Stretching zero-point energy of singlet SnBr₂

Consider the 2 bonds of singlet SnBr₂, leaving out all other motion: 1 and 2 are Sn–Br (2.549 Å, a = 1.31 Å⁻¹). With Δrᵢ a bond's extension and aᵢ its Morse parameter, let xᵢ = aᵢΔrᵢ ∈ ℝ, pᵢ = −i∂/∂xᵢ and yᵢ = 1 − exp(−xᵢ). Wilson's kinetic matrix and B3LYP/def2-TZVPP force constants, rounded and without couplings under 0.4%, give symmetric matrices g and f. In cm⁻¹, H = p·gp + y·fy, with

p·gp = 0.608(p₁² + p₂²) − 0.089p₁p₂,
y·fy = 22000(y₁² + y₂²) + 4000y₁y₂.

Bound its lowest eigenvalue E. All claims are about this model, not about experiment.

Bounds, including any figure marked "at least" or "at most", are rounded outwards (lower ones down, upper ones up); within lower bounds, ε and d·η/2 are rounded up, and the bonds' energies down. The percentages below come from the printed numbers.

Uncoupled, each bond would be a Morse oscillator with energy √(gᵢᵢfᵢᵢ) − gᵢᵢ/4, in all 2·115.5027 = 231.0054. Since |2gᵢⱼpᵢpⱼ| ≤ ε(gᵢᵢpᵢ² + gⱼⱼpⱼ²) for ε = |gᵢⱼ|/√(gᵢᵢgⱼⱼ), and likewise for f, paying for the cross terms leaves the shares (0.926, 0.926) of the gᵢᵢ and (0.909, 0.909) of the fᵢᵢ. So E ≥ 2·105.96 = 211.92, and with one quantum in bond 1 the next level is at least 423.01.

Completing a square with any vector field F(x) gives p·gp ≥ div F − F·g⁻¹F. Take F = N(y − η) for a matrix N with diagonal d, so that div F = Σdᵢ(1 − yᵢ), and put η = f⁻¹d/2. What remains is a quadratic form, and

E ≥ tr N − d·η/2 whenever f − Nᵀg⁻¹N ⪰ 0.

For N = diag(114.2, 114.2) that matrix has the pivots 434, 25.2, and E ≥ 228.4 − 0.28. The choice N = √(gf) makes the matrix vanish. Its trace is half the sum of the harmonic frequencies 228.5, 232.6, which before their rounding is at least 230.52933. It has d = (115.26, 115.26) and η = (0.00240, 0.00240), whose unrounded values give d·η/2 ≤ 0.27680. A rounded version that passes the test exactly is N = [115.26, 1.03; 1.03, 115.26], which gives 230.243.

From above, take the product of exp(−bᵢ(1 − mᵢ)xᵢ + bᵢyᵢ), with b = (190.2, 190.2) and means ⟨y⟩ = m = (0.00241, 0.00241). Its energy is 115.363 (kinetic) + 115.389 (variances) + 0.279 (m·fm). Ritz's method multiplies it by polynomials in y. Each distance below is to the best opposite bound, 230.253284 or 230.253286, relative to the anharmonic correction 0.27680.

method | bound | distance | time
N diagonal | ≥ 228.12 | 771% | 10 ms
N full (4 entries) | ≥ 230.25253 | 0.27% | 1 ms
degree 0 (1 function) | ≤ 231.04 | 284% | 10 ms
degree 2 (6 functions) | ≤ 230.2574 | 1.5% | 10 ms
degree 4 (15 functions) | ≤ 230.253316 | 0.012% | 10 ms
degree 6 (28 functions) | ≤ 230.253286 | 0.00072% | 10 ms

Temple's inequality, with the variance 0.0002642 at degree 6 and the next level's bound 423.01, gives E ≥ 230.253284. That beats the full N. So 230.253284 ≤ E ≤ 230.253286 for singlet SnBr₂, and the uncoupled value is too high by at least 0.75.

Relative to the diagonal, bonds 1 and 2 are coupled by −0.073 in g and 0.091 in f, and their y's have correlation −0.082 in the Ritz state. Ignoring it costs at most 2.2 from below (N diagonal) and at most 0.79 from above (a product).

Gaps and ratios use the printed bounds unless stated. Intermediate decimals and uncertified values are each rounded from full precision. The final lower bound is from Temple's inequality. The rounded N that is printed proves less.